Casimir bounds for a Heisenberg magnet on the infinite star lattice

Site i has spin sᵢ and spin vector Sᵢ (ħ = 1), for which its name also stands. Letters name the sites of a cell, subscripts give the cell's coordinates, and H is the sum of h over all translations. Enclose the ground-state energy per cell, e₀, for
  (a) h = a₀₀·b₀₀ + a₀₀·c₀₀ + b₀₀·c₀₀ + d₀₀·f₀₀ + d₀₀·g₀₀ + f₀₀·g₀₀ + 3a₀₀·d₀₀ + 3b₁₀·f₀₀ + 3c₀₁·g₀₀, with all spins 1/2
  (b) h = 3a₀₀·b₀₀ + 3a₀₀·c₀₀ + 3b₀₀·c₀₀ + 3d₀₀·f₀₀ + 3d₀₀·g₀₀ + 3f₀₀·g₀₀ + a₀₀·d₀₀ + b₁₀·f₀₀ + c₀₁·g₀₀, with all spins 1/2
  (c) h = 5a₀₀·b₀₀ + 5a₀₀·c₀₀ + 5b₀₀·c₀₀ + 5d₀₀·f₀₀ + 5d₀₀·g₀₀ + 5f₀₀·g₀₀ + a₀₀·d₀₀ + b₁₀·f₀₀ + c₀₁·g₀₀, with all spins 1/2

(a) Giving each term its own lowest eigenvalue, e₀ ≥ −45/4. Larger blocks can do better, and the addition of angular momenta solves some of them. Translates of a term count as the same term.

If the spins of two groups of sites add up to p ≥ q, the scalar product of their spin vectors is at least −q(p + 1). Allowing stars (a site with some of its neighbours), write h as the sum of the left sides in
  2a₀₀·d₀₀ ≥ −2·(1/2)·(3/2) = −3/2
  2b₁₀·f₀₀ ≥ −3/2
  2c₀₁·g₀₀ ≥ −3/2
  (1/2)a₀₀·(b₀₀ + c₀₀ + d₀₀) ≥ −(1/2)·(1/2)·(5/2) = −5/8
  (1/2)b₁₀·(f₀₀ + a₁₀ + c₁₀) ≥ −5/8
  (1/2)c₀₁·(g₀₀ + a₀₁ + b₀₁) ≥ −5/8
  (1/2)d₀₀·(a₀₀ + f₀₀ + g₀₀) ≥ −5/8
  (1/2)f₀₀·(d₀₀ + g₀₀ + b₁₀) ≥ −5/8
  (1/2)g₀₀·(d₀₀ + f₀₀ + c₀₁) ≥ −5/8
The shared terms add up: 2 + 1/2 + 1/2 = 3 for a₀₀·d₀₀, b₁₀·f₀₀, c₀₁·g₀₀; 1/2 + 1/2 = 1 for a₀₀·b₀₀, a₀₀·c₀₀, b₀₀·c₀₀, d₀₀·f₀₀, d₀₀·g₀₀, f₀₀·g₀₀. So e₀ ≥ −33/4 = −8.25. Allowing fully connected groups gains nothing.

For an upper bound, take the state, repeated in every cell, with
  the singlets a₀₀·d₀₀ = f₀₀·b₁₀ = g₀₀·c₀₁ = −3/4
A bond between separate factors of the state gives ⟨Sᵢᶻ⟩⟨Sⱼᶻ⟩. This gives ⟨h⟩ = 3·(−3/4) + 3·(−3/4) + 3·(−3/4) = −27/4 = −6.75.

Hence −8.25 ≤ e₀ ≤ −6.75, a gap of 22% of the trial energy's depth below the spectrum's mean (at 0).

(b) Term by term, e₀ ≥ −63/4.

Allowing stars, write h as the sum of the left sides in
  (1/2)a₀₀·(b₀₀ + c₀₀) ≥ −(1/2)·(1/2)·2 = −1/2
  a₀₀·(b₀₀ + c₀₀ + d₀₀) ≥ −(1/2)·(5/2) = −5/4
  (3/2)b₀₀·(a₀₀ + c₀₀) ≥ −(3/2)·(1/2)·2 = −3/2
  (1/2)c₀₀·(a₀₀ + b₀₀) ≥ −1/2
  c₀₁·(g₀₀ + a₀₁ + b₀₁) ≥ −5/4
  (3/2)d₀₀·(f₀₀ + g₀₀) ≥ −3/2
  (1/2)f₀₀·(d₀₀ + g₀₀) ≥ −1/2
  f₀₀·(d₀₀ + g₀₀ + b₁₀) ≥ −5/4
  (3/2)g₀₀·(d₀₀ + f₀₀) ≥ −3/2
Here 1/2 + 1 + 3/2 = 3 for a₀₀·b₀₀, f₀₀·g₀₀; 1/2 + 1 + 1/2 + 1 = 3 for a₀₀·c₀₀; 3/2 + 1/2 + 1 = 3 for b₀₀·c₀₀, d₀₀·f₀₀; 3/2 + 3/2 = 3 for d₀₀·g₀₀. So e₀ ≥ −39/4 = −9.75.

Over all pairs of a group with total spin S, Σ Sᵢ·Sⱼ = [S(S+1) − Σ sᵢ(sᵢ+1)]/2. Allowing fully connected groups, write h as the sum of the left sides in
  d₀₀·(a₀₀ + f₀₀ + g₀₀) ≥ −5/4
  f₀₀·(d₀₀ + g₀₀ + b₁₀) ≥ −5/4
  g₀₀·(d₀₀ + f₀₀ + c₀₁) ≥ −5/4
  3[a₀₀·b₀₀ + a₀₀·c₀₀ + b₀₀·c₀₀] ≥ 3(3/4 − 3·(3/4))/2 = −9/4
  d₀₀·f₀₀ + d₀₀·g₀₀ + f₀₀·g₀₀ ≥ (3/4 − 3·(3/4))/2 = −3/4
Here 1 + 1 + 1 = 3 for d₀₀·f₀₀, d₀₀·g₀₀, f₀₀·g₀₀. So e₀ ≥ −27/4 = −6.75.

For an upper bound, take the state, repeated in every cell, with
  the singlets a₀₀·b₀₀ = d₀₀·f₀₀ = g₀₀·c₀₁ = −3/4
This gives ⟨h⟩ = 3·(−3/4) + 3·(−3/4) − 3/4 = −21/4 = −5.25.

Hence −6.75 ≤ e₀ ≤ −5.25, a gap of 29% of the trial energy's depth below the spectrum's mean (at 0).

(c) Term by term, e₀ ≥ −99/4.

Allowing stars, write h as the sum of the left sides in
  (3/2)a₀₀·(b₀₀ + c₀₀) ≥ −3/2
  a₀₀·(b₀₀ + c₀₀ + d₀₀) ≥ −5/4
  (5/2)b₀₀·(a₀₀ + c₀₀) ≥ −(5/2)·(1/2)·2 = −5/2
  (3/2)c₀₀·(a₀₀ + b₀₀) ≥ −3/2
  c₀₁·(g₀₀ + a₀₁ + b₀₁) ≥ −5/4
  (5/2)d₀₀·(f₀₀ + g₀₀) ≥ −5/2
  (3/2)f₀₀·(d₀₀ + g₀₀) ≥ −3/2
  f₀₀·(d₀₀ + g₀₀ + b₁₀) ≥ −5/4
  (5/2)g₀₀·(d₀₀ + f₀₀) ≥ −5/2
Here 3/2 + 1 + 5/2 = 5 for a₀₀·b₀₀, f₀₀·g₀₀; 3/2 + 1 + 3/2 + 1 = 5 for a₀₀·c₀₀; 5/2 + 3/2 + 1 = 5 for b₀₀·c₀₀, d₀₀·f₀₀; 5/2 + 5/2 = 5 for d₀₀·g₀₀. So e₀ ≥ −63/4 = −15.75.

Allowing fully connected groups, write h as the sum of the left sides in
  d₀₀·(a₀₀ + f₀₀ + g₀₀) ≥ −5/4
  f₀₀·(d₀₀ + g₀₀ + b₁₀) ≥ −5/4
  g₀₀·(d₀₀ + f₀₀ + c₀₁) ≥ −5/4
  5[a₀₀·b₀₀ + a₀₀·c₀₀ + b₀₀·c₀₀] ≥ 5(3/4 − 3·(3/4))/2 = −15/4
  3[d₀₀·f₀₀ + d₀₀·g₀₀ + f₀₀·g₀₀] ≥ −9/4
Here 1 + 1 + 3 = 5 for d₀₀·f₀₀, d₀₀·g₀₀, f₀₀·g₀₀. So e₀ ≥ −39/4 = −9.75.

For an upper bound, take the state, repeated in every cell, with
  the singlets a₀₀·b₀₀ = d₀₀·f₀₀ = g₀₀·c₀₁ = −3/4
This gives ⟨h⟩ = 5·(−3/4) + 5·(−3/4) − 3/4 = −33/4 = −8.25.

Hence −9.75 ≤ e₀ ≤ −8.25, a gap of 18% of the trial energy's depth below the spectrum's mean (at 0).